Casimir bounds for Ni₇ as a 7-site fragment of the honeycomb lattice

All 7 sites are Ni²⁺ (s = 1). H = Σ J Sᵢ·Sⱼ over 6 bonds (model values, cm⁻¹):
J = 8 on 2–4, 3–4, 6–7
J = −4 on 1–3, 4–5, 5–6
Bound E₀, the lowest of its 2187 energies, by splitting H into solvable pieces.

Bounds are rounded outwards (lower ones down, upper ones up). Gaps, the slack and its shares come from the printed numbers.

If H is a sum of pieces, E₀ is at least the sum of their lowest eigenvalues. S(A) sums the spins on the sites A, so S(A)² = Σ s(s+1) + 2Σ Sᵢ·Sⱼ. Two such spins of sizes a and b, coupled to c (written a ⊗ b → c), have S(A)·S(B) = [c(c+1) − a(a+1) − b(b+1)]/2.

Minimizing each bond, E₀ ≥ −3×4×1×1 − 3×8×1×(1 + 1) = −60. That would need S₄·S(2,3) = −2×2 = −4, below its minimum −3.

A star is a site with some of its neighbours. A linear program shares the couplings among stars:
  8 S₄·S(2,3) ≥ −8×1×(2 + 1) = −24
  −4 S₁·S₃ ≥ −4×1×1 = −4
  −4 S₄·S₅ ≥ −4×1×1 = −4
  −4 S₅·S₆ ≥ −4×1×1 = −4
  8 S₆·S₇ ≥ −8×1×(1 + 1) = −16
So E₀ ≥ −24 − 4 − 4 − 4 − 16 = −52.

Any state's mean energy bounds E₀ from above. A collinear state with 4, 5, 6 down satisfies every bond and gives −3×8 − 3×4 = −36. In a coupled state Sᵢ acts as gᵢS(A) (projection theorem), with g = 1 at first. Joining A to B adds the energy K times the product S(A)·S(B), where K = Σ J gᵢgⱼ over the bonds between them:
  Align S(2,3) to 2: g = 1/2.
  S(2,3) with S₄, 2 ⊗ 1 → 1: product (2 − 6 − 2)/2 = −3, K = 2×8×(1/2) = 8, energy −24; g scales by (6 − 3)/2 = 3/2 and −1/2.
  S₁ with S(2,3,4), 1 ⊗ 1 → 2: product (6 − 2 − 2)/2 = 1, K = −4×(3/4) = −3, energy −3; g scales by 1/2 and 1/2.
  S₆ with S₇, 1 ⊗ 1 → 0: product (0 − 2 − 2)/2 = −2, K = 8, energy −16.
  S(1,2,3,4) with S₅, 2 ⊗ 1 → 1: product (2 − 6 − 2)/2 = −3, K = −4×(−1/4) = 1, energy −3.
So E₀ ≤ −24 − 2×3 − 16 = −46, with S = 1 carried by S(1…5).

method | certified E₀ | relative gap to −48.618
6 bonds | ≥ −60.000 | 23%
+ 7 stars | ≥ −52.000 | 7.0%
+ mixtures of S(A)², S(B)², S(A)·S(B) (0.1 s) | ≥ −52.000 | 7.0%
SDP, ⟨O†O⟩ ≥ 0 for O linear in the spins (21 moments, <0.1 s) | ≥ −72.001 | 48%
SDP, O quadratic (252 moments, <0.1 s) | ≥ −48.788 | 0.35%
collinear | ≤ −36.000 | 26%
coupled | ≤ −46.000 | 5.4%
diagonalization (blocks ≤ 105, <0.1 s) | −48.619 to −48.618 | 0

Uncertified ⟨Sᵢ·Sⱼ⟩ in the ground state (coupled state in brackets): 0.904 (0.750) on 1–3, −1.522 (−1.500) on 2–4, −1.421 (−1.500) on 3–4, 0.914 (0.750) on 4–5, 0.686 (0.000) on 5–6, −1.882 (−2.000) on 6–7. The last split's slack, −48.618 + 52 = 3.382, divides among its pieces by how far their means in that state (from unrounded correlations) exceed their minima:
piece | mean | minimum | share
−4 S₅·S₆ | −2.75 | −4 | 37%
8 S₆·S₇ | −15.05 | −16 | 28%
8 S₄·S(2,3) | −23.55 | −24 | 13%
−4 S₁·S₃ | −3.62 | −4 | 11%
−4 S₄·S₅ | −3.66 | −4 | 10%
Rounding makes the shares total 99%.

Diagonalization finds S = 1 for the ground state. It puts other total spins, led by 2, above −47.158, so at least 1.46 cm⁻¹ higher.